Vibrational levels v = 0 to 5 of ²³Na¹⁴N

The ³Σ⁻ state of ²³Na¹⁴N, not rotating and with electron spin ignored, is modelled in cm⁻¹ on the whole line by

H = −3.797 d²/dx² + V, V = 9710y² − 600y³ + 200y⁴ − 200y⁵, y = 1 − e⁻ˣ < 1.

Here x = 1.4(r − 2.241) for a bond length r in Å, and the reduced mass 8.7024 u gives the kinetic coefficient K = 3.797. V was fitted to B3LYP/def2-TZVPP energies from 1.92 to 2.89 Å (rms error 2 cm⁻¹ about its unrounded minimum) and made to keep a single well outside that range; the rounded numbers define H.

Enclose the eigenvalues E₀ < … < E₅. Could a single Morse curve have these 6 levels? All claims are about this model, not about experiment.

Bounds, including derived ones and any figure marked "at least", are rounded outwards (lower ones down, upper ones up). Unless stated otherwise, widths and differences come from the printed numbers.

A lower bound on E₅ from a trial function needs one on E₆ first. The Morse curve M = 9100y² lies under V, since V − M ≈ 610y² − 600y³ + 200y⁴ − 200y⁵ is never negative for y ≤ 1 (Sturm's theorem). Its levels, 371.7671(v + ½) − 3.797(v + ½)², are lower bounds by the min–max principle: E₀ ≥ 184.9, E₁ ≥ 549.1, E₂ ≥ 905.6, E₃ ≥ 1254.6, E₄ ≥ 1596.0, E₅ ≥ 1929.8 and E₆ ≥ 2256.0.

As trial functions take φ_v = exp(−(49.9 − v)x − 50.6e⁻ˣ) L_v^(99.8 − 2v)(101.2e⁻ˣ), with L a Laguerre polynomial. They are the eigenfunctions of a Morse curve close to 9721.7(y − 0.00395)², and their mean energies ε and variances σ² are rational. Kato's inequalities, ε − σ²/(β − ε) ≤ E_v ≤ ε + σ²/(ε − α) for E_(v−1) ≤ α < ε < β ≤ E_(v+1), pass each level's best bound so far to its neighbour. Going down, the first step is 1989.3033 − 193.56/(2256.0 − 1989.3033) for E₅. Going up from E₀ ≤ 191.145, the first step is 566.9601 + 73.600/375.8151 for E₁.

v | ε | σ² | lower | upper
0 | 191.1440 | 35.86 | 191.048 | 191.145
1 | 566.9601 | 73.600 | 566.759 | 567.156
2 | 934.6944 | 68.762 | 934.503 | 934.882
3 | 1294.3359 | 62.614 | 1294.157 | 1294.511
4 | 1645.8750 | 92.879 | 1645.604 | 1646.140
5 | 1989.3033 | 193.56 | 1988.577 | 1989.868

Lehmann's method uses all functions at once: if (H − λ)(H − 2256.0) is negative on a j-dimensional space, at least j levels lie between λ and 2256.0, and as at most 6 lie below that, E_(6−j) > λ. Take exp(−(44.9 + k)x − 50.6e⁻ˣ) for k = 0, …, N − 1, which span φ₀ to φ₅ at N = 6. With Ritz values from above, the widths, in parts per million of the fundamental (375.9 cm⁻¹), are as follows. The first row is the table above, and the others are taken before rounding. Only the first row's time includes optimizing the exponents.

functions | E₀ | E₁ | E₂ | E₃ | E₄ | E₅ | time
one each | 260 | 1100 | 1000 | 940 | 1400 | 3400 | 600 ms
N = 6 | 0.065 | 2.0 | 22 | 110 | 320 | 1700 | 10 ms
N = 10 | <0.001 | <0.001 | <0.001 | 0.0021 | 0.037 | 11 | 10 ms
N = 14 | <0.001 | <0.001 | <0.001 | <0.001 | <0.001 | 0.016 | 20 ms

Combining the same 6 functions divides the width by 4000 for E₀, and by 2.0 for E₅. For v = 2 and 3, ε is provably below E_v (by up to 0.025), so the mean alone would have been a false upper bound. The best of these enclosures for ²³Na¹⁴N, rounded outwards, are:

v | E_v | E_v − 2E_(v−1) + E_(v−2)
0 | [191.05356, 191.05357] | –
1 | [566.95488, 566.95489] | –
2 | [934.71980, 934.71981] | [−8.13642, −8.13638]
3 | [1294.33786, 1294.33787] | [−8.14688, −8.14684]
4 | [1645.80012, 1645.80013] | [−8.15582, −8.15578]
5 | [1989.09918, 1989.09919] | [−8.16322, −8.16318]

A Morse spectrum has equal second differences, so these levels are not one. Extrapolating it from the lowest three gives 10E₂ − 15E₁ + 6E₀ for v = 5. That lies in [1989.19601, 1989.19632], and is too high by at least 0.096 cm⁻¹.

Gaps and ratios use the printed bounds unless stated. Intermediate decimals and uncertified values are each rounded from full precision.